Two-dimensional H in an anisotropic trap, odd in z: finding a lower bound with a short, complete proof

An electron moves in the xz plane at distance r from a charge 1 fixed at the origin, and at distance ρ from the z axis. A harmonic trap centred on the origin has frequency 0.15 along z and 0.04 across. E is the lowest level that is odd in z. In atomic units
  H = −∇²/2 + V, with V = −1/r + ρ²/1250 + 9z²/800.
A large variational calculation gives a computed E, which guides the searches but is not used in the proofs. The task is to prove a lower bound without a basis set, and to find an upper bound.

The configurations are 0 ≤ ρ ≤ r, and V = −1/r + 9r²/800 − 209ρ²/20000. The lowest state is unique and has no nodes beyond those that its symmetry forces, so it is χ times a function of r and ρ², where χ = z. As ∇²χ = 0, ∇²(χf) = χΔf, where Δf = ∇²f + 2∇χ·∇f/χ. Then, off the axis,
  |∇r|² = 1, |∇ρ|² = 1, ∇r·∇ρ = ρ/r, Δr = 3/r, Δρ = 0.

The local energy of φ = χ exp(−S) is
  W = Hφ/φ = V + ΔS/2 − |∇S|²/2.
For any state ψ of this form, integration by parts gives ⟨ψ|H − W|ψ⟩ = ∫|∇ψ − ψ∇φ/φ|²/2 ≥ 0, so E ≥ inf W (Barta's inequality). Here S must be finite inside the region. It may have cusps, but no kink across a line, which would add a delta function to W. To be checked by hand, the proof must be short, so allow at most 15 terms in the numerator of W minus a constant, as one fraction in r and ρ. Limits are for ε → 0⁺. Proved bounds are rounded outwards.

A beam search adds simple terms to S one at a time, within that limit, with constants sized from the variational calculation. At each step it keeps up to three forms of S, judged by their gap to the computed E and the length of the numerator, and in all it tries about 90. The steps below retrace the winning form, and show in hindsight that all but the last fall short of the final bound. Each new term is compared with others that are picked afterwards, from those that do clearly worse, or from the best few of those that are too long for the search.

Start with S = αr, for which
  W = (3α − 2)/(2r) − α²/2 + 9r²/800 − 209ρ²/20000.
A search over simple configurations finds one that bounds inf W from above.
  At r = 2, ρ = 2 (perpendicular to the axis), W is W₁ = −α²/2 + 3α/4 − 621/1250.
So inf W ≤ W₁ = −4311/20000 − (4α − 3)²/32. Whatever the coefficients, that is at most −0.215.

Some candidates for a term βf, with all the coefficients optimized (computed):
  f | terms in the numerator | best β | inf W
  r(r² − ρ²)/(2 + r) | 16 | 0.040 | −0.161
  ρ² | 5 | −0.015 | −0.189
  ρ⁴/r² | 9 | −0.0071 | −0.197
Another candidate within the limit, r² − ρ², does better at this step. But the winning form has f = ρ², for which Δf = 2, so that S = αr + βρ² and
  W = (3α − 2)/(2r) + β − α²/2 − 2αβρ²/r + 9r²/800 − (40000β² + 209)ρ²/20000.
A search over simple configurations finds a few that bound inf W from above.
  At r = 1/ε, ρ = 1/ε (far away, perpendicular to the axis), ε²W tends to C₁ = 1/1250 − 2β², which must not be negative.
  At r = 2, ρ = 1 (at 30° to the axis), W is W₁ = −α²/2 − αβ − 2β² + 3α/4 + β − 9309/20000.
So inf W ≤ W₁ + 2C₁ = −α²/2 − αβ − 6β² + 3α/4 + β − 9277/20000, which is concave. Whatever the coefficients, that is at most −0.179.

Some candidates for a term γf, with all the coefficients optimized (computed):
  f | terms in the numerator | best γ | inf W
  (r² − ρ²)²/(5 + r)³ | 36 | 0.78 | −0.184
  ln(5 + ρ²) | 11 | 0.010 | −0.189
  r² | 6 | 0.030 | −0.167
  (r² − ρ²)²/(5 + r)² | 30 | 0.071 | −0.182
  ρ²/r | 9 | no gain (meaning under about 1% of what is left to gain)
  ρ⁶/r⁵ | 12 | −0.00077 | −0.188
  (r² − ρ²)²/r² | 12 | no gain
The winning form has f = r², for which Δf = 8, so that S = αr + βρ² + γr².
The optimum has α ≈ 0.667, β ≈ −0.0217 and γ ≈ 0.0295. To leave room to round the coefficients, aim for E ≥ −0.168.

Round the coefficients to fractions one at a time, optimizing the rest again. Repeat with larger denominators, and keep the shortest proof found. With S = 167r/250 − 11ρ²/500 + 3r²/100,
  ∂S/∂r = 167/250 + 3r/50
  ∂S/∂ρ = −11ρ/250
  ΔS = 501/(250r) + 49/250
Multiply W + 0.168 by D = 500000r, which is positive, one part at a time:
  D(V + 0.168) = −500000 + 84000r + 5625r³ − 5225rρ²
  DΔS/2 = 501000 + 49000r
  D|∇S|²/2 = 4r(167 + 15r)² − 88ρ²(167 + 15r) + 484rρ²
    = 111556r + 20040r² − 14696ρ² + 900r³ − 836rρ²
  N = D(W + 0.168) = 1000 + 21444r − 20040r² + 14696ρ² + 4725r³ − 4389rρ²
Put ρ = rv, with r ≥ 0 and 0 ≤ v ≤ 1. Then
  N = 1000 + 21444r − 20040r² + 4725r³ + 14696r²v² − 4389r³v²
    Its terms come closest to cancelling near r = 8.1, v² = 1, so try simple squares, including some that are small there, and choose among them by linear programming:
    = 334rv²(8 − r)² + 3001r(1 − v²)(2 − r)² + 574r(1 − v²)(7 − 3r)²/3 + 1000 + 194r/3 + 2r³ + 10rv²/3
In the final forms, every term is a product of squares and of factors that are nonnegative in the allowed ranges, so W ≥ −0.168 everywhere, and E ≥ −0.168.

For an upper bound, try ψ = χP exp(−S), with S = αr and P a polynomial. With the parameters optimized (computed), a constant polynomial gives −0.1462.
For one more term in it, eight candidates are tried. The best, and a few of those that do clearly worse, would give:
  r⁴: −0.1484
  r² − ρ²: −0.1510
  ρ²: −0.1468
Keep r² − ρ².

Take S = 3r/4 and P = 55 − (r² − ρ²). By the variational principle E ≤ ⟨WP² + |∇P|²/2⟩/⟨P²⟩, where ⟨X⟩ is the mean of X with weight |χ|² exp(−2S). Here
  W = V + ΔS/2 − |∇S|²/2 = 1/(8r) − 9/32 + 9r²/800 − 209ρ²/20000
  P² = 3025 − 110r² + 110ρ² + r⁴ − 2r²ρ² + ρ⁴
  |∇P|²/2 = 2r² − 2ρ²
Averaged over directions with weight |χ|², ρ² → r²/4, ρ⁴ → r⁴/8 and ρ⁶ → 5r⁶/64. The radial integral has the weight r³, with r from 0 to ∞. Every integrand is then a polynomial times an exponential, and ∫rⁿ exp(−kr) = n!/kⁿ⁺¹.
With the exact means, ⟨P²⟩ = 64675/27 and ⟨WP² + |∇P|²/2⟩ ≈ −360.93, which proves E ≤ −0.1506.

Together, −0.168 ≤ E ≤ −0.1506, a window of 0.0174.